Exactly solvable pieces for the mixed-spin (1/2, 1) Heisenberg model on the Union Jack lattice, J = (1, 1)

Spins 1/2 (A sites) and 1 (B sites) sit on the infinite Union Jack lattice (the dual of the tiling 4.8²). Its 2D cell has two sites (A, B), and A(1,0) is A shifted by (1,0) cells. Each cell's six bonds form two symmetry classes:
class 1, J₁ = 1: A–A(1,0), A–A(0,1) (making a connected net)
class 2, J₂ = 1: A–B, A–B(1,0), A–B(0,−1), A–B(1,−1) (making a connected net)
H = Σ J Sᵢ·Sⱼ counts each bond once, with ħ = 1. Bound the ground-state energy per site, e.

Decimal bounds are rounded outwards (lower ones down, upper ones up). Gaps and percentages come from the printed numbers.

Let cₖ be the mean of ⟨S·S⟩ over class k. The classes have 1 and 2 bonds per site, so e = c₁ + 2c₂. An operator inequality on a small piece, averaged over its symmetry copies, constrains c₁ and c₂ in any state. Minimizing e under such constraints gives a lower bound. A piece's sites are numbered as listed, and a sum of spins shares its letter with its quantum number.

Single bonds allow −3/4 ≤ c₁ ≤ 1/4 for spins 1/2 and 1/2 and −1 ≤ c₂ ≤ 1/2 for spins 1/2 and 1, so e ≥ −11/4, with the optimum c = (−3/4, −1).

Stars.
(a) On the four-arm star {A, B, B(1,0), B(0,−1), B(1,−1)}, K = S₂+S₃+S₄+S₅ and T = S₁+K give S₁·K = (1/2)T(T+1) − (1/2)K(K+1) − 3/8, with minimum −5/2 at (K, T) = (4, 7/2) (next −2 at (3, 5/2), then −3/2 at (2, 3/2)). Its four bonds of class 2 give 4c₂ ≥ −5/2, which the last optimum's −4 violates.
(b) On the eight-arm star {A, A(1,0), A(−1,0), A(0,1), A(0,−1), B, B(1,0), B(0,−1), B(1,−1)}, K = S₂+…+S₉ and T = S₁+K give S₁·K = (1/2)T(T+1) − (1/2)K(K+1) − 3/8, with minimum −7/2 at (K, T) = (6, 11/2) (next −3 at (5, 9/2), then −5/2 at (4, 7/2)). Its bonds 1–2, 1–3, 1–4, 1–5 (class 1) and 1–6, 1–7, 1–8, 1–9 (class 2) give 4c₁ + 4c₂ ≥ −7/2, which the last optimum's −7 violates.
By (a) and (b), e = (1/4)(4c₂) + (1/4)(4c₁ + 4c₂) ≥ −5/8 − 7/8 = −3/2, now at c = (−1/4, −5/8).

Simplices.
(c) On the triangle {A, A(0,1), B}, T = S₁+S₂+S₃ gives S₁·S₂ + S₁·S₃ + S₂·S₃ = (1/2)T(T+1) − 7/4, with minimum −7/4 at T = 0 (next −3/4 at 1, then 5/4 at 2). Its bonds 1–2 (class 1) and 1–3, 2–3 (class 2) give c₁ + 2c₂ ≥ −7/4, which the last optimum's −3/2 satisfies.
They gain nothing, as c = (−1/4, −5/8) still satisfies the one inequality kept for these pieces.

Complete multipartite pieces.
(d) On the braced square {A, B, A(−1,0), A(0,1)}, K = S₃+S₄ and T = S₁+S₂+K give S₁·S₂ + S₁·K + S₂·K = (1/2)T(T+1) − (1/2)K(K+1) − 11/8, with minimum −2 at (K, T) = (1, 1/2) (next −1 at (0, 1/2), then −1/2 at (1, 3/2)). Its bonds 1–3, 1–4 (class 1) and 1–2, 2–3, 2–4 (class 2) give 2c₁ + 3c₂ ≥ −2, which the last optimum's −19/8 violates.
By (a) and (d), e = (1/8)(4c₂) + (1/2)(2c₁ + 3c₂) ≥ −5/16 − 1 = −21/16, now at c = (−1/16, −5/8).

Pieces with weighted inner bonds.
(e) On the four-triangle windmill {A, A(1,0), B(1,−1), A(−1,0), B, A(0,1), B(1,0), A(0,−1), B(0,−1)}, K = S₂+S₃, L = S₄+S₅, M = S₆+S₇, N = S₈+S₉, P = K+L+M+N and T = S₁+P give 3S₁·P + S₈·S₉ + S₆·S₇ + S₄·S₅ + S₂·S₃ = (3/2)T(T+1) − (3/2)P(P+1) + (1/2)N(N+1) + (1/2)M(M+1) + (1/2)L(L+1) + (1/2)K(K+1) − 53/8, with minimum −17/2 at (K, L, M, N, P, T) = (1/2, 1/2, 1/2, 1/2, 2, 3/2), (1/2, 1/2, 1/2, 3/2, 3, 5/2), (1/2, 1/2, 3/2, 3/2, 4, 7/2), (1/2, 3/2, 3/2, 3/2, 5, 9/2) and (3/2, 3/2, 3/2, 3/2, 6, 11/2) (next −7), up to swapping like groups of sites. Its four class-1 and eight class-2 bonds, counted with their weights, give 12c₁ + 16c₂ ≥ −17/2, which the last optimum's −43/4 violates.
By (a) and (e), e = (1/6)(4c₂) + (1/12)(12c₁ + 16c₂) ≥ −5/12 − 17/24 = −9/8, now at c = (1/8, −5/8).

Trial states give upper bounds.
Put B down and A up in every cell. Then 0 of 2 and 4 of 4 bonds are antiparallel, so c = (1/4, −1/2) and e ≤ −3/4 = −0.75.
On each antiparallel bond, with i up and j down, now apply exp(−2iθ SˣᵢSʸⱼ), and write s = sin θ, u = cos θ. These gates commute, and a partner of spin S shortens a site's mean spin by u^(2S). Summing 2S over a site's partners gives m = 8 (A) and 4 (B). With g = uᵐ⁻¹, a gated bond's ⟨S·S⟩ is multiplied by gᵢgⱼ + s(gᵢ + gⱼ), and any other's by u^(2S) for each partner that its ends don't share:
  c₁ = (1/4)u⁸
  c₂ = −(1/2)u¹⁰ − (1/2)su³ − (1/2)su⁷
At s = 0.21, c ≈ (0.20873, −0.58685) and e ≤ −0.9649.
Or isolate the braced square {A, A(0,1), B, B(1,0)}, repeated by (1,1) and (1,−1). Rotation-averaged ground states make all other bonds vanish. On {A, A(0,1), B, B(1,0)}, K = S₃+S₄ and T = S₁+S₂+K give S₁·S₂ + S₁·K + S₂·K = (1/2)T(T+1) − (1/2)K(K+1) − 3/4, with minimum −11/4 at (K, T) = (2, 1). So e ≤ (−11/4)/4 = −11/16 = −0.6875.

Each row keeps the pieces above it, except in the last column. Gaps run from the exact fractions above to the −0.9649 of the gated state, relative to its magnitude.
pieces added | inequalities kept for these pieces (the strongest for each left side) | e ≥ | gap | e ≥ from these and single bonds
single bonds | 4 | −2.7500 | 185% | −2.7500
stars | 7 | −1.5000 | 55% | −1.5000
simplices | 1 | −1.5000 | 55% | −1.7500
complete multipartite pieces | 5 | −1.3125 | 36% | −1.3750
pieces with weighted inner bonds | 28 | −1.1250 | 17% | −1.1412
The last column also rests on:
  4c₂ ≥ −3, from equal weights on the square {A, A(1,0), B(1,0), B(1,−1)} (opposite corners first)
  5c₁ + 17c₂ ≥ −41/4, from weights 5 (1–2, 1–3, 1–4, 1–5) and 1 (3–4, 3–5) on the 5-site piece {A, B, A(1,0), B(1,0), B(1,−1)}
  for simplices, e = (c₁ + 2c₂) ≥ −7/4
  for complete multipartite pieces, e = (1/8)(4c₂) + (1/2)(2c₁ + 3c₂) ≥ −3/8 − 1 = −11/8
  for pieces with weighted inner bonds, e = (2/31)(5c₁ + 17c₂) + (7/124)(12c₁ + 16c₂) ≥ −41/62 − 119/248 = −283/248
Of the inequalities kept in all rows together, 34 aren't printed above, as no bound in the table needs them.

So −1.1250 ≤ e ≤ −0.9649. The gated state leaves slack 0.1526 in (a) and 1.6152 in (e). Multiplied by 1/6 and 1/12, that is 16% and 84% of the gap of 0.1601. With e ≤ −0.9649, single bonds and the lettered inequalities force c₁ ≥ −0.196; −0.625 ≤ c₂ ≤ −0.384.

Varying J₂ alone also uses:
  4c₁ ≥ −3/2, from equal weights on the four-arm star {A, A(1,0), A(−1,0), A(0,1), A(0,−1)}
The bound is then a broken line:
J₂ | optimal c | e ≥
0 to 2/3 | (−3/8, −1/4) | −3/8 − (1/2)J₂
2/3 to 2 | (1/8, −5/8) | 1/8 − (5/4)J₂